Ground state of 18 particles with the inverse-cube repulsion 1/r³ on a cone

18 identical classical particles lie on the cone z = 0.5ρ, ρ ≤ 1 (ρ is the distance from the z axis). Each of the 153 pairs adds v = 1/r³, with r the straight-line distance. Enclose the lowest energy E₀ over all configurations.

Bounds, including the cost of any other n, are rounded outwards (lower ones down, upper ones up). Gaps come from the printed bounds, and shares of the gap are rounded so that they add up.

The tangent in r² at r = 1.46 gives v ≥ 0.8033 − 0.22612r² (rounded outwards). All points lie in a ball of squared radius 1, so Σ_pairs r² ≤ 324, and E₀ ≥ 49. A regular 18-gon at ρ = 1 has the distances 0.347, 0.684, 1, 1.286, 1.532, 1.732, 1.879, 1.97, 2. Unrounded, they give v = 23.9, 3.12, 1.00, 0.471, 0.278, 0.192, 0.151, 0.131, 0.125, so E₀ ≤ 528.

The best of 600 numerical descents (point group Cs), with its particles grouped by place on the meridian, and with distances and energies from the unrounded positions:
particles | ρ | z | azimuths φ (°) | nearest r | Σv within
1 | 0 | 0 | – | 0.58 | 0
5 | 0.521 | 0.26 | 9 81 153 225 297 | 0.54 to 0.57 | 26.959
12 | 1 | 0.5 | 0 30 60 91 120 150 180 210 241 270 300 330 | 0.51 to 0.52 | 107.552
Pairs between rows add 25.354 (1 with 2), 8.587 (1 with 3), 96.753 (2 with 3). The total, verified and rounded up, gives E₀ ≤ 265.21.

Let K(x, x′) = Σ_m K_m(s, s′) cos m(φ − φ′), s being the place on the meridian. If each K_m is a positive semidefinite form in a few functions of s, then Σ_ij K, with i = j included, is a sum of squares. Subtracting it and sharing the one-body terms among the pairs gives E₀ ≥ 153 min [v − 2K(x, x′) + W(x) + W(x′)] with W = −K(x, x)/17. With functions adapted to the trial configuration above, a semidefinite program picks K at sampled positions, and the minimum is then bounded rigorously on small cells that cover all positions. Its dual, the relaxed optimum, is a pair distribution that no configuration need have. The table gives its (uncertified) particle count and mean z in zones cut midway between the rows above. Gaps are relative to 18a|v′(a)| = 400, with a = 0.513 the median nearest distance.
functions for m = 0, 1, … | relaxed optimum | lower bound | gap | seconds
3 2 1 1 | 1.04 at 0.01, 0.04 at 0.25, 16.92 at 0.5 | 132 | 33% | 3.7
4 3 2 2 1 1 | 0.09 at 0.05, 3.1 at 0.2, 14.81 at 0.5 | 208.7 | 14% | 3.9
6 4 3 3 2 2 2 1 1 1 | 1 at ≈0, 4.87 at 0.26, 12.13 at 0.5 | 263.00 | 0.55% | 5.2
8 6 5 5 4 4 3 3 2 2 2 1 1 1 | 1 at ≈0, 5 at 0.26, 12 at 0.5 | 264.74 | 0.12% | 6.5
10 8 8 7 6 6 5 5 5 4 4 3 3 2 2 2 1 1 1 1 | 1 at ≈0, 5 at 0.26, 12 at 0.5 | 264.94 | 0.068% | 11

A harmonic costs nothing on a thin ring where its own sum vanishes. On the trial's largest row, the unrounded angles give Σ_ij cos m(φ − φ′) = 1×10⁻⁹, 0.0004, 3×10⁻⁷, 0, 0.02, 2×10⁻⁹, 0.03, 2×10⁻⁷, 7×10⁻⁷, 0.01, 2×10⁻⁷, 143.77, 3×10⁻⁷, 0.02 for m = 1 to 14. Of the best kernel's gap of 0.27 (with shares from unrounded values), 36% is the trial's Σ_ij K, led by m = 5 (26%) and m = 7 (7%). Passing from sampled positions to whole cells loses 54%, and the rest is pairs above the minimum.

The number n of particles with z < 0.125 is 1 in the trial and 1 in the best kernel's relaxed optimum. Once n is fixed, pairs with two, one or no particles there can have separate minima. For n = 1 a new kernel gives 17 × 2.00342 + 136 × 1.69771 ≥ 264.94. One more kernel is made for n = 0 and one for n = 2 to 18 together (35 s in all), and each n takes the best bound from any kernel, the earlier ones included:
n | E, at least
0 | 273.65
1 | 264.94
2 | 277.81
3 | 290.38
4 to 18 | 302.13
Every ground state thus has n = 1, and any other n costs at least 8.4 more. In all, 264.94 ≤ E₀ ≤ 265.21, a gap of 0.068% against the tangent's 54%.